Anderson's cluster bound for the four-state quantum Potts model on the infinite triangular lattice

Each site is bonded to its six nearest neighbours. Each site has one of four colours. A bond with equal colours has energy J, and each change of one site's colour has amplitude −h. Enclose the ground-state energy per site, e₀, for
  (a) J = −4; h = 8
  (b) J = −4; h = 9
  (c) J = −4; h = 3

Bounds are rounded outwards (lower ones down, upper ones up). Percentages come from the rounded numbers as printed.

(a) The lattice contains a triangle, with bonds 1–2, 1–3, 2–3. Let K be the same model on this cluster, with J = −12; h = 8. Its couplings total ΣJ = −36, Σh = 24, which is what H has for 3 sites, counting half of each bond at a site. The lattice's symmetries reach every site and every bond, so all copies of K add up to a multiple of H. Hence e₀ is at least K's lowest level divided by that number of sites.

No off-diagonal element is positive, so by Perron–Frobenius some ground state is nonnegative and has every symmetry. Up to the site permutations (1 2 3) and (1 2), and renaming the colours, the amplitudes (with their weights) are ψ₁ on AAA (4), ψ₂ on AAB (36), ψ₃ on ABC (24). The weight w counts the configurations that share an amplitude. K is symmetric for the squared norm Σ wψ², and ⟨K⟩ = Σ wψ(Kψ)/Σ wψ². On the amplitudes, K acts as
  (Kψ)₁ = −36ψ₁ − 72ψ₂
  (Kψ)₂ = −8ψ₁ − 44ψ₂ − 32ψ₃
  (Kψ)₃ = −48ψ₂ − 24ψ₃
For any positive ψ, the lowest level is a weighted average of the entry-by-entry ratios Kψ/ψ, as the overlap of ψ with that nonnegative ground state shows. So the least ratio is a lower bound (Barta). ψ = (17, 11, 9) gives Kψ = (−1404, −908, −744), so e₀ ≥ (−248/3)/3 = −248/9 ≥ −27.5556.

For an upper bound, give every site the unnormalized amplitudes (1, 1, 1, 1). Two colours agree with probability 1/4, and the operator that sums all changes of a site's colour has the mean 3. With 3 bonds per site, e₀ ≤ −12·(1/4) − 8·3 = −27.

Hence −27.5556 ≤ e₀ ≤ −27, a gap of 2.3% of the trial energy's depth below the spectrum's mean (at −3).

(b) The lattice contains a triangle, with bonds 1–2, 1–3, 2–3. Let K be the same model on this cluster, with J = −4; h = 3. Its couplings total ΣJ = −12, Σh = 9, which is what H has for 1 site.

Now
  (Kψ)₁ = −12ψ₁ − 27ψ₂
  (Kψ)₂ = −3ψ₁ − 16ψ₂ − 12ψ₃
  (Kψ)₃ = −18ψ₂ − 9ψ₃
ψ = (82, 56, 47) gives Kψ = (−2496, −1706, −1431), so e₀ ≥ (−853/28)/1 = −853/28 ≥ −30.4643.

For an upper bound, give every site the unnormalized amplitudes (1, 1, 1, 1). Two colours agree with probability 1/4, and the operator that sums all changes of a site's colour has the mean 3. With 3 bonds per site, e₀ ≤ −12·(1/4) − 9·3 = −30.

Hence −30.4643 ≤ e₀ ≤ −30, a gap of 1.7% of the trial energy's depth below the spectrum's mean (at −3).

(c) The lattice contains two triangles that share a side, with bonds 1–2, 1–3, 2–3, 2–4, 3–4. Let K be the same model on this cluster, with J = −8; h = 2 on sites 1, 4 and 3 elsewhere. Its couplings total ΣJ = −40, Σh = 10, which is what H has for 10/3 sites.

Up to the site permutations (1 4) and (2 3), and renaming the colours, the amplitudes (with their weights) are ψ₁ on AAAA (4), ψ₂ on AAAB (24), ψ₃ on AABA (24), ψ₄ on AABB (24), ψ₅ on AABC (96), ψ₆ on ABBA (12), ψ₇ on ABBC (24), ψ₈ on ABCA (24), ψ₉ on ABCD (24). Now
  (Kψ)₁ = −40ψ₁ − 12ψ₂ − 18ψ₃
  (Kψ)₂ = −2ψ₁ − 28ψ₂ − 6ψ₄ − 12ψ₅ − 2ψ₆ − 4ψ₇
  (Kψ)₃ = −3ψ₁ − 22ψ₃ − 4ψ₄ − 8ψ₅ − 3ψ₆ − 6ψ₈
  (Kψ)₄ = −6ψ₂ − 4ψ₃ − 16ψ₄ − 20ψ₅
  (Kψ)₅ = −3ψ₂ − 2ψ₃ − 5ψ₄ − 18ψ₅ − 3ψ₇ − 2ψ₈ − 5ψ₉
  (Kψ)₆ = −4ψ₂ − 6ψ₃ − 8ψ₆ − 8ψ₇ − 12ψ₈
  (Kψ)₇ = −4ψ₂ − 12ψ₅ − 4ψ₆ − 12ψ₇ − 6ψ₉
  (Kψ)₈ = −6ψ₃ − 8ψ₅ − 6ψ₆ − 6ψ₈ − 4ψ₉
  (Kψ)₉ = −20ψ₅ − 6ψ₇ − 4ψ₈
ψ = (67, 16, 14, 9, 6, 7, 6, 5, 4) gives Kψ = (−3124, −746, −644, −416, −277, −312, −260, −220, −176), so e₀ ≥ (−3124/67)/(10/3) = −4686/335 ≥ −13.9881.

For an upper bound, give every site the unnormalized amplitudes (6, 1, 1, 1). Two colours agree with probability 433/507, and the operator that sums all changes of a site's colour has the mean 14/13. With 3 bonds per site, e₀ ≤ −12·(433/507) − 3·(14/13) = −2278/169 ≤ −13.4792.

Hence −13.9881 ≤ e₀ ≤ −13.4792, a gap of 4.9% of the trial energy's depth below the spectrum's mean (at −3).